Two biased qubits, and one mode with transverse coupling

With Pauli matrices X, Y, Z and an untruncated oscillator a, in units of a's quantum,
H = 0.25(X₁ + X₂) + 1.5(Z₁ + Z₂) + a†a + 0.8(X₁ + X₂)(a + a†).
Bound the ground energy E from below, by sums of squares and by constraints on the ground state's moments.

Bounds are rounded outwards (lower ones down, upper ones up). Gaps and percentages come from the printed numbers, unless stated otherwise.

H is real and commutes with the relabelling (2 → 1, 1 → 2). A Ritz state with up to 16 quanta gives E ≤ −3.9284089, which is S ≈ 0.887 below the uncoupled level at −3.041. Dropping the square A†A with A = 0.8(X₁ + X₂) + a leaves −1.28 + 0.25(X₁ + X₂) + 1.5(Z₁ + Z₂) − 1.28X₁X₂, so E ≥ −4.6264, a gap of 0.79 S.

Any other squares A†A may be dropped too, if what remains acts on the qubits alone. Letting A combine a, a† and qubit operators of the same symmetry gives −3.9786, closing 93% of that gap. Further terms in A, the best pair first, with the runners-up in brackets:
X₁X₂a and X₁X₂a†: −3.9376, 99% closed (in their place, the pair with Z₁Z₂a would reach about −3.9601 and that with Y₁Y₂a −3.9693).
(X₁a + X₂a) and (X₁a† + X₂a†): −3.92895, 99.9% closed (in their place, the pair with Y₁Y₂a would reach about −3.93538 and that with Z₁Z₂a −3.93538).

Pruned and rounded, such a certificate is H = R + Σ Qᵢⱼvᵢ†vⱼ, with Q positive semidefinite and given by its lower triangle:
v = (X₁ + X₂, X₁Z₂ + Z₁X₂, Y₁Y₂, Z₁Z₂, a, a†, X₁X₂a, X₁X₂a†),
Q = [0.657; 0.369, 0.276; −0.167, −0.147, 0.172; −0.147, −0.094, 0.132, 0.122; 0.356, 0.165, −0.165, −0.176, 0.332; −0.237, −0.165, 0.097, 0.07, −0.126, 0.103; 0.421, 0.206, 0.019, 0.012, 0.124, −0.124, 0.406; 0.26, 0.206, −0.125, −0.08, 0.124, −0.124, 0.126, 0.159].
Expanding reproduces H's terms with oscillators, here up to adjoints and relabelling:
X₁a: 0.356 − 0.237 + 0.421 + 0.26 = 0.8
a†a: 0.332 + 0.103 + 0.406 + 0.159 = 1
iY₁a: 0.206 − 0.206 = 0
X₁Z₂a: 0.165 − 0.165 = 0
Y₁Y₂a: −0.165 + 0.097 − 0.012 + 0.08 = 0
Z₁Z₂a: −0.019 + 0.125 − 0.176 + 0.07 = 0
a²: −0.126 + 0.126 = 0
X₁X₂a²: 0.124 − 0.124 = 0
X₁X₂a†a: 2·0.124 − 2·0.124 = 0
What remains is R = −2.422 + 0.25(X₁ + X₂) + 0.762(Z₁ + Z₂) − 0.802X₁X₂ + 0.294(X₁Z₂ + Z₁X₂) − 0.552Y₁Y₂, whose lowest eigenvalue gives E ≥ −3.969. This short version closes 94% of the first gap.

Allowing every A that is linear in the oscillator is the same as minimizing ⟨H⟩ over moments of degree 2 with all ⟨A†A⟩ ≥ 0, and gives −3.92857. An eigenstate also has ⟨[H, O]⟩ = 0, which that optimum violates. Of the most violated cases, these four gain most, with shares from unrounded bounds:
[H, Z₁Z₂a] = −0.8i(Y₁Z₂ + Z₁Y₂) − 0.5i(Y₁Z₂a + Z₁Y₂a) − Z₁Z₂a − 1.6i(Y₁Z₂a² + Y₁Z₂a†a + Z₁Y₂a² + Z₁Y₂a†a) has the mean 0.0054. Imposed alone, it closes 2.3% of what is left.
[H, Y₁Y₂a] = 0.8i(Y₁Z₂ + Z₁Y₂) − 3i(X₁Y₂a + Y₁X₂a) − Y₁Y₂a + 0.5i(Y₁Z₂a + Z₁Y₂a) + 1.6i(Y₁Z₂a² + Y₁Z₂a†a + Z₁Y₂a² + Z₁Y₂a†a) has the mean −0.0055. Imposed alone, it closes 1.8% of what is left.
[H, iY₁Z₂a] = 0.8(Y₁Y₂ − Z₁Z₂) + 3X₁Z₂a + 0.5(Y₁Y₂a − Z₁Z₂a) − iY₁Z₂a + 1.6(Y₁Y₂a² + Y₁Y₂a†a − Z₁Z₂a² − Z₁Z₂a†a) has the mean 0.0055. Imposed alone, it closes under 1% of what is left.
[H, X₁a] = −0.8 − 0.8X₁X₂ − X₁a + 3iY₁a has the mean 6.4e-4. Imposed alone, it closes under 1% of what is left.
A ground state has ⟨O†[H, O]⟩ ≥ 0 as well, since O cannot lower its energy. One case limits the fourth moment:
O = a²: ⟨1.6(X₁a†²a + X₂a†²a) + 2a†²a²⟩ ≤ 0.

In the table O runs over the products whose commutator fits the degree, and ⟨Oᵢ†[H, Oⱼ]⟩ is a positive matrix. A row keeps the bound from a subset of its constraints if that came out higher.
constraints | moments | lower bound | gap/S | time
degree 2: squares | 33 | −3.92857 | 1.8e-4 | 20 ms
and [H, O] | 33 | −3.928432 | 2.6e-5 | 20 ms
and O†[H, O] | 33 | −3.928432* | 2.6e-5 | 50 ms
degree 4: squares alone | 80 | −3.92857 | 1.8e-4 | 50 ms
and O†[H, O] for O = a² | 80 | −3.928478 | 7.8e-5 | 40 ms
and [H, O] | 80 | −3.928425 | 1.8e-5 | 40 ms
and O†[H, O] | 80 | −3.9284104* | 1.7e-6 | 0.2 s
*Proved, but the solver was too inaccurate to tell whether these constraints give more.
Squares of degree 4 alone gain nothing, as their quartic terms cannot cancel. The solver's residuals are bounded with the ground state's ‖aᵏψ‖ ≤ 1.6ᵏ, which follows from taking those powers for O. Maximizing ⟨H⟩ under the last row's constraints gives E ≤ −3.9284069 with no trial state.

With ⟨H⟩ held below the Ritz bound, the sixth row encloses these moments of the equal mixture of ground states:
moment | first row's optimum (uncertified) | proved
⟨X₁⟩ | −0.787 | [−0.7889, −0.7885]
⟨Z₁⟩ | −0.578 | [−0.5777, −0.5775]
⟨X₁a⟩ | −1.074 | [−1.0749, −1.0745]
⟨a²⟩ | 1.719 | [1.7192, 1.7198]
⟨a†a⟩ | 1.636 | [1.6373, 1.6381]